Two proposed lower bounds for masses 3/2, 1 and ∞ and charges −1, −1 and 2

In the 3D continuum (ħ = 1), three particles with masses 3/2, 1 and ∞ and charges −1, −1 and 2 have
H = p₁²/3 + p₂²/2 + 1/r₁₂ − 2/r₁₃ − 2/r₂₃.
E is the bottom of the spectrum, with particle 3 fixed.
Test these claims.
(a) The state exp(−3r₁₃ − 2r₂₃) minimizes the rest of H, and any change to it costs energy, so adding its repulsion gives E ≥ −5 + 1.488.
(b) In exp(−3r₁₃ − 2r₂₃), H has a mean of −3.51200 and a variance of 1.595. The continuum starts at −3, so by Temple's inequality E ≥ −3.51200 − 1.595/(3.51200 − 3).

Final and intermediate bounds are rounded outwards (lower ones down, upper ones up) unless marked otherwise, with their coefficients rounded in the safe direction and a claim's variance up. The gap comes from the printed bounds.

1. A trial state. Any state's mean energy bounds E from above. Put r₁₂ = x + y, r₁₃ = x + z, r₂₃ = y + z, with volume r₁₂r₁₃r₂₃ dx dy dz. For the weight exp(−αx − βy − γz), let Π = αβγ. In units of 1/Π³, the overlap (the integral of 1) is 2(α + β + γ)(αβ + αγ + βγ) − 4Π, and the integral of 1/r₁₂ is 2α²β² + (α + β + γ)Π. By parts, ψ = e^(−F) has ⟨p²⟩ = ⟨∇²F⟩/2. Take ψ = exp(r₁₂/2 − 9r₁₃/2 − 5r₂₃/2).
ψ² has (α, β, γ) = (8, 4, 14), Π = 448 and overlap 2·26·200 − 4·448 = 8608. 1/r₁₂ gives 2·32² + 11648 = 13696, 1/r₁₃ gives 2·112² + 11648 = 36736 and 1/r₂₃ gives 2·56² + 11648 = 17920.
Then p₁² gives −(1/2)·13696 + (9/2)·36736 = 158464 and p₂² gives −(1/2)·13696 + (5/2)·17920 = 37952. The kinetic energy is (1/3)·158464 + (1/2)·37952 = 215392/3 and the net attraction is −13696 + 2·36736 + 2·17920 = 95616.
Multiplying the exponents by λ gives ⟨H⟩ ≤ 8.3408λ² − 11.107λ. At λ ≈ 0.6658, E ≤ −11.107²/(4·8.3408) ≤ −3.697.

2. A bound that holds. Without 1/r₁₂ the ground state is exp(−3r₁₃ − 2r₂₃), at −3 − 2 = −5, and the next level is 3/2 higher. The bare ground state has ⟨r₁₂⟩ = 3/6 + 3/4 − (3·3² + 7·3·2 + 3·2²)/(2·5³) = 0.926, so by Cauchy–Schwarz 1/r₁₂ is at least 1/0.926 times its projector. That lifts this one state and leaves the next level where it is.
E ≥ −5 + min(1/0.926, 3/2) = −1815/463 ≥ −3.921.

3. The claims.
(a) comes to −3.512, and is false: the trial state lies at least 0.185 below it. A small change costs only at second order, and lowers the repulsion at first order. First-order perturbation theory is an upper bound.
(b) comes to −6.627 (rounded up). That's true, as E ≥ −3.921, but the argument fails. Temple needs a lower bound on the second level, and the tail −1/r puts infinitely many levels below −3. Dropping the repulsion proves only that the second level is at least −7/2.

Result: −3.921 ≤ E ≤ −3.697. The gap is 6.1% of the trial state's total binding, 3.697.